The third ⁴P° level of Ar¹⁵⁺, by projecting the repulsion

Ar¹⁵⁺ has three electrons around a clamped point nucleus of charge Z = 18. In the continuum, H = Σᵢ(pᵢ²/2 − 18/rᵢ) + Σᵢ<ⱼ 1/rᵢⱼ hartree. The sector ⁴P° has spin 3/2, L = 1 and odd parity, with multiplets at E₁ ≤ E₂ ≤ …. Enclose E₃.

Bounds and ranges are rounded outwards (lower ends down, upper ends up), with the blocks' levels rounded down. The shares kept and each step's gap come from the printed numbers.

Without repulsion the orbitals lie at −162/n², and ⁴P° begins with 1s2s2p at −243; 1s2s3p, 1s2p3s and 1s2p3d at −220.5. So E₃ ≥ −220.5. As Z → ∞ the third level becomes 96.9% 1s2p3s, 2.4% 1s2p3d and 0.7% 1s2s3p. The hydrogenic Slater integrals of 1s2p3s, in units of Z, are F⁰ = 59/243, G¹ = 112/2187 for 1s2p; F⁰ = 815/8192, G⁰ = 189/32768 for 1s3s; F⁰ = 33889/390625, G¹ = 92016/9765625 for 2p3s.

For a projector P on pair functions, Cauchy–Schwarz gives 1/r₁₂ ≥ P(P r₁₂ P)⁻¹P (Bazley). With a single function this replaces ⟨1/r₁₂⟩ by 1/⟨r₁₂⟩. At Z = 18 the three pairs of 1s2p3s ⁴P° are:
pair | number | ⟨1/r₁₂⟩ | ⟨r₁₂⟩ | share kept
1s2p ³P° | 1 | F⁰ − G¹/3 = 4.063 | 0.2990 | 82%
1s3s ³S | 1 | F⁰ − G⁰ = 1.687 | 0.7562 | 78%
2p3s ³P° | 1 | F⁰ − G¹/3 = 1.505 | 0.8030 | 83%
Summed over pairs, that keeps 5.91 of a repulsion of 7.26. With 1s2p3d and 1s2s3p mixed in, the first-order repulsion is 0.40255Z = 7.25.

Let P cover all pairs from 1s–3s, 2p–3p, 3d, so that an electron outside this set feels no repulsion. Lower all omitted orbitals of each l to the first of them, written for instance ≥4p (Fox). This comparison Hamiltonian splits into blocks. The inner block, with all three in the set, has 16 states, starting at −234.4004, −214.7088 and −214.2976. The others have infinitely degenerate levels. Here are the lowest few, one for each symmetry of the core, which is named by its largest component:
1s2s ³S + ≥4p: −199.5182 − 162/16 ≥ −209.6432
1s2p ³P° + ≥4s: −198.9900 − 162/16 ≥ −209.1150
1s3d ³D + ≥4p: −178.3012 − 162/16 ≥ −188.4262
1s + ≥4s, ≥4p: −162.0000 − 162/16 − 162/16 ≥ −182.2500
No such block undercuts −214.2976, so E₃ ≥ −214.2976.

Next we add hydrogenic shells or compact orbitals r^(l+j) exp(−14.4r), j = 0, 1, …, whose one-electron levels are also replaced by lower bounds. Compact (1,1) means one s and one p in all. At each step E₃ lies above the lesser of the two block columns, and below full CI in the same orbitals, all verified in interval arithmetic. Gaps are relative to 7.0552, the best CI energy's rise above −220.5, and times leave out the integrals and the other moves.
step | added | states | inner block's third level | lowest other block | CI | gap | seconds | other moves tried, and their gaps
1 | 1s–3s, 2p–3p, 3d | 16 | −214.2976 | ³S + ≥4p at −209.6432 | −213.2528 | 15% | 0.02 | –
2 | compact (1,1) | 42 | −213.8078 | ³S + ≥4p at −209.3645 | −213.2939 | 7.3% | <0.01 | 4s, 4p: 11%
3 | compact (2,2,1) | 124 | −213.5894 | ³S + ≥4p at −209.3140 | −213.3540 | 3.3% | 0.02 | 4s, 4p: 4.8%
4 | compact (3,3,2,1) | 320 | −213.5102 | ³S + ≥4p at −209.3022 | −213.3961 | 1.6% | 0.07 | 4s, 4p: 1.8%; 4d: 3.3%
5 | compact (5,4,3,2) | 752 | −213.4702 | ³S + ≥4p at −209.2974 | −213.4341 | 0.51% | 0.06 | 4s, 4p: 0.80%; 4d: 1.6%
6 | compact (7,6,5,4,3) | 2852 | −213.4552 | ³S + ≥4p at −209.2936 | −213.4433 | 0.17% | 0.2 | 4s, 4p: 0.34%; 4d: 0.49%
7 | 4s, 4p | 3372 | −213.4547 | ³P° + ≥4d at −208.6432 | −213.4447 | 0.14% | 0.2 | 4d: 0.16%
8 | 4d | 3825 | −213.4545 | ³S + ≥5p at −205.6485 | −213.4448 | 0.14% | 0.4 | 5s, 5p: 0.14%
Thus −213.4545 ≤ E₃ ≤ −213.4448, from step 8.

These diagnostics are uncertified, and use unrounded values. The last CI state's repulsion of 6.86 comes mainly from the pair symmetries below. The fourth column is the share that the projection misses in each step's own CI state. The last is how far the third inner level, whichever state that then is, falls if this symmetry's repulsion is dropped.
symmetry | pairs | repulsion | missed at steps 1–8 | fall
³P° | 2.00 | 5.27 | 13%, 4.1%, 1.4%, 0.63%, 0.35%, 0.16%, 0.16%, 0.16% | 5.11
³S | 0.98 | 1.54 | 19%, 4.1%, 0.99%, 0.47%, 0.16%, 0.070%, 0.068%, 0.067% | 1.60
³D | 0.02 | 0.0453 | 15%, 15%, 3.7%, 0.96%, 0.34%, 0.049%, 0.049%, 0.038% | 0.390
In all 0.0093 is missed, 89% of it in ³P° pairs, against a last gap of 0.0097. Traces aside, the CI state (in brackets, the inner block's) has 1.975 (1.975) s, 1.000 (1.000) p and 0.025 (0.025) d electrons, and in unscreened orbitals it includes 94.9% (94.9%) 1s2p3s, 2.4% (2.4%) 1s2p3d, 1.2% (1.1%) 1s2p4s and 0.80% (0.81%) 1s2s3p.

The ⁴P° continuum starts at the lowest ³S level of Ar¹⁶⁺, which a separate calculation puts in [−199.1651, −199.1649]. So E₃ is bound by 14.2797 to 14.2896 hartree (388.57 to 388.84 eV). Step 8's other eigenvalues put E₁ in [−233.4206, −233.4071] and E₂ in [−213.9003, −213.8926]. With the inner block's next level in place of its third, the lower bound on E₄ first clears −213.4448 at step 2, with −213.3107, and reaches −212.7852 at step 8, which proves E₄ − E₃ ≥ 0.6596.

Beyond first order, Δ = E₃ + (49/72)Z² − 0.40255Z lies in [−0.2004, −0.1907]. Projection and CI at other charges give:
Si¹¹⁺, Z = 14 (1s–4s, 2p–4p, 3d–4d + 25 compact): E₃ in [−127.9517, −127.9444], Δ in [−0.1986, −0.1912]
Fe²³⁺, Z = 26 (1s–4s, 2p–4p, 3d–4d + 25 compact): E₃ in [−449.795, −449.779], Δ in [−0.206, −0.189]